A particle in a floor plan of 16 rectangles

· · · A · · · ·
· · · B · · · ·
· · · C · · · ·
D E F G H I J K
· · L M N · · ·
· · O P · · · ·

The columns are 2, 3, 2, 1, 1, 2, 2 and 2 wide, and the rows, from the top, 1, 3, 1, 1, 2 and 2 high. Bound the lowest eigenvalue λ of the continuum −∇² in the lettered region, with ψ = 0 on its walls. Where is the coarse lower bound's slack?

Bounds are rounded outwards (lower ones down, upper ones up). Gaps come from the printed bounds.

Enlarging the region lowers λ, so the enclosing 15×10 box gives λ ≥ π²(1/225 + 1/100) ≥ 0.1425. Rounding it into a disc of the same area 34 also lowers it (Faber–Krahn), so λ ≥ 2.4048²π/34 ≥ 0.5343. Along a wall-to-wall chord of length ℓ, the kinetic energy is at least π²/ℓ² per unit probability. Summed over the axis-parallel chords through a point, 1/ℓ² is 1/225 + 1/100 = 13/900 in G; 1/225 + 1/25 = 2/45 in F; 1/100 + 1/16 = 29/400 in M; 1/25 + 1/16 = 41/400 in L; 1/225 + 1/9 = 26/225 in H; 1/100 + 1/9 = 109/900 in P; and no less in A, B, C, D, E, I, J, K, N and O. So λ ≥ 13π²/900 ≥ 0.1425.

The inscribed 3×5 rectangle FGLMOP gives λ ≤ 34π²/225 ≤ 1.492. A better trial state mixes the normalized ground states of two rectangles, each extended by zero: u₁ on FGLMOP (3×5, level 1.492) and u₂ on FGHLMN (4×3, level 1.714). Where they overlap, (∫uᵢuⱼ, ∫∇uᵢ·∇uⱼ) is (0.652, 0.661) for u₁u₂. These are rounded to the safe side, and ψ = 5u₁ + 3u₂ has ∫ψ² ≥ 53.56 and ∫|∇ψ|² ≤ 72.556, so λ ≤ 1.355.

Hersch's method gives each shared edge its own number p, and adds p∫ψ² over that edge to the energy on one side and −p∫ψ² on the other, which changes nothing in total. Each rectangle then separates into intervals with these Robin coefficients at their ends (∞ at walls), and λ is at least the lowest rectangle's level. The table gives each interval's two coefficients and its ground state, with rounded constants and coordinates measured within the rectangle, and adds up the exact levels, each rounded down.

rectangle | x ends: ground state | y ends: ground state | level ≥
A | (∞, ∞): sin(πx) | (−2.96, ∞): sinh(2.94(1−y)) | 9.869 − 8.665 = 1.204
B | (∞, ∞): sin(πx) | (−2.95, 2.96): sinh(2.95(3−y) + 3.2) | 9.869 − 8.703 = 1.166
C | (∞, ∞): sin(πx) | (−2.95, 2.95): exp(−2.95y) | 9.869 − 8.703 = 1.166
D | (∞, −2.95): sinh(2.95x) | (∞, ∞): sin(πy) | −8.703 + 9.869 = 1.166
E | (2.95, −2.95): exp(2.95x) | (∞, ∞): sin(πy) | −8.703 + 9.869 = 1.166
F | (2.95, −0.24): sin(0.470x + 0.16) | (−0.67, ∞): sin(0.963(1−y)) | 0.221 + 0.927 = 1.148
G | (0.24, 0.79): cos(0.945x − 0.25) | (−0.63, 2.95): sin(0.508(1−y) + 0.17) | 0.893 + 0.258 = 1.151
H | (−0.79, 2.95): sinh(0.315(1−x) + 0.11) | (−0.54, ∞): sin(1.12(1−y)) | −0.100 + 1.259 = 1.159
I | (−2.95, 2.95): exp(−2.95x) | (∞, ∞): sin(πy) | −8.703 + 9.869 = 1.166
J | (−2.95, 2.95): exp(−2.95x) | (∞, ∞): sin(πy) | −8.703 + 9.869 = 1.166
K | (−2.95, ∞): sinh(2.95(2−x)) | (∞, ∞): sin(πy) | −8.703 + 9.869 = 1.166
L | (∞, 0.11): sin(0.850x) | (0.36, 0.67): cos(0.652y − 0.50) | 0.722 + 0.424 = 1.146
M | (−0.11, 0.97): cos(0.762x + 0.14) | (0.78, 0.63): cos(0.751y − 0.80) | 0.580 + 0.564 = 1.144
N | (−0.97, ∞): sin(0.299(1−x)) | (∞, 0.54): sin(1.03y) | 0.089 + 1.055 = 1.144
O | (∞, 0.39): sin(0.976x) | (∞, −0.36): sin(0.446y) | 0.951 + 0.198 = 1.149
P | (−0.39, ∞): sin(1.27(1−x)) | (∞, −0.78): sinh(0.686y) | 1.622 − 0.471 = 1.151

Hence λ ≥ 1.144, set by M and N. Subdividing tightens this. Each row below uses the optimal p on its grid for the lower bound, and Rayleigh–Ritz with piecewise biquadratic functions for the upper one. Graded parts grow as 1:3:5:… from both ends.

parts per side | numbers p | functions | lower | upper | gap/upper | time
1 | 18 | 37 | 1.147 | 1.221 | 6.1% | 9 ms
2 equal | 100 | 201 | 1.168 | 1.208 | 3.3% | 30 ms
4 equal | 456 | 913 | 1.185 | 1.204 | 1.6% | 50 ms
8 equal | 1936 | 3873 | 1.1941 | 1.2025 | 0.70% | 0.2 s
8 graded | 1936 | 3873 | 1.1976 | 1.2018 | 0.35% | 0.2 s
16 graded | 7968 | 15937 | 1.2004 | 1.2016 | 0.10% | 1.0 s

The certificate's 1.144 closes 91% of the gap between Faber–Krahn's 0.5343 and the upper bound 1.2016.

With undivided rectangles, the best p makes all 16 levels equal, and their Lagrange multipliers act as probabilities. On the best trial state the 16 inequalities have a total slack of 1.2016 − 1.147 ≈ 0.055. The shares, uncertified, are:

rectangle | multiplier | trial probability | slack
L | 40.1% | 42.6% | 4.3%
M | 27.2% | 26.1% | 50.2%
O | 13.4% | 13.3% | 0.6%
F | 4.4% | 4.7% | 6.1%
N | 4.8% | 4.1% | 12.0%
G | 4.5% | 4.1% | 13.7%
P | 4.2% | 4.1% | 6.7%
H | 1.3% | 0.9% | 4.2%
C | 0.1% | 0.1% | 1.3%
the other seven together | <0.1% | <0.1% | 0.9%